Extinction rate of a population with threshold infection, hopping and death by crowding

Each site of an infinite chain is empty (0) or holds a particle (1). Strings of adjacent sites change as follows:
1 → 0 at rate 1
100 → 110, 001 → 011 and 101 → 111 at rate 0.5 each
10 → 01 and 01 → 10 at rate 0.25 each
111 → 101 at rate 0.25
Bound the gap α above the empty state: the supremum of the rates at which the mean particle number decays exponentially from every finite start.

Bounds are rounded outwards (lower ones down, upper ones up). The percentage width comes from the printed bounds.

Let [w] count the occurrences of a pattern w, with * for any site, and let a prime denote the expected rate of change. Empty sites can be eliminated, as in [10] = [1] − [11]. Then
[1]′ = −[11] − 0.5[1*1] + 0.25[111]
[11]′ = [1] − 3.5[11] + 0.5[1*1] − 0.5[111]
[1*1]′ = 1.5[11] − 3[1*1] − [111] + 1.5[1**1] − [1*11] − [11*1] + 0.5[1111]
[111]′ = [11] + 0.5[1*1] − 5.25[111] + 0.25[1*11] + 0.25[11*1] − 0.5[1111]

Lower bounds. These equations need not close. It is enough to find a combination F, at least a multiple of the particle number, with F′ ≤ −γF in every finite configuration; then α ≥ γ.
- F = [1] has F′ = −[11] − 0.5[1*1] + 0.25[111]. On the configurations 1, 11, 101, 111, 1001, 1011, 1101, 1111, −F′/F is 0, 0.50, 0.25, 0.75, 0, 0.50, 0.50, 0.88. In general −F′ = [11] + 0.5[101] + 0.25[111] ≥ 0, which does not show decay.
- F = 3[1] − [11] = 2[1] + [01] has F′ = −[1] + 0.5[11] − 2[1*1] + 1.25[111]. On the configurations 1, 11, 101, 111, 1001, 1011, 1101, 1111, −F′/F is 0.33, 0.30, 0.67, 0.39, 0.33, 0.56, 0.56, 0.44. In general −F′ − 0.3F = 0.1[010] + 2[101] + 0.65[111] ≥ 0, so α ≥ 0.3.
- F = 100[1] − 39[11] − 24[1*1] + 14[111] = 51[1] + 25[01] + 24[001] + 10[011] has F′ = −39[1] + 14.5[11] + 9.5[1*1] − 5[111] − 36[1**1] + 27.5[1*11] + 27.5[11*1] − 19[1111]. On the configurations 1, 11, 101, 111, 1001, 1011, 1101, 1111, −F′/F is 0.39, 0.39, 0.39, 0.39, 0.57, 0.43, 0.43, 0.39. In general −F′ − 0.38F = 0.62[1] + 1.08[011] + 0.38[0010] + 36[1001] + 8.12[1011] + 8.5[1101] ≥ 0, so α ≥ 0.38.

Upper bounds. Ending the process once its particles span more than 3 sites only speeds the decay. The shapes 1, 11, 101, 111 then have the generator G = [[−2,1,0,0], [2,−3.5,0.5,1], [2,0.5,−4.5,0.5], [0,2,1.25,−4.75]]. The vector f = (20, 24, 16, 17) has −Gf = (16, 19, 11.5, 12.75) ≤ 0.800f, so α ≤ 0.800. Widths 2, 4, 6, 9, 12 with f optimized give 1.15, 0.621, 0.484, 0.429, 0.4156 (the last in 4 s).

An F with F′ ≥ −γF likewise gives α ≤ γ. Linear programs over the patterns up to each length, verified in integers, give:
length | α ≥ | α ≤ | seconds
1 | none | 1.25 | 0.2
2 | 0.313 | 0.859 | 0.2
3 | 0.392 | 0.588 | 0.2
4 | 0.4063 | 0.502 | 0.2
5 | 0.4100 | 0.462 | 0.3
6 | 0.4111 | 0.441 | 0.7
8 | 0.4116 | 0.422 | 12

So 0.4116 ≤ α ≤ 0.4156, a width of 0.96% of the upper bound. Of the lengths tried, 2 is the first to prove exponential extinction.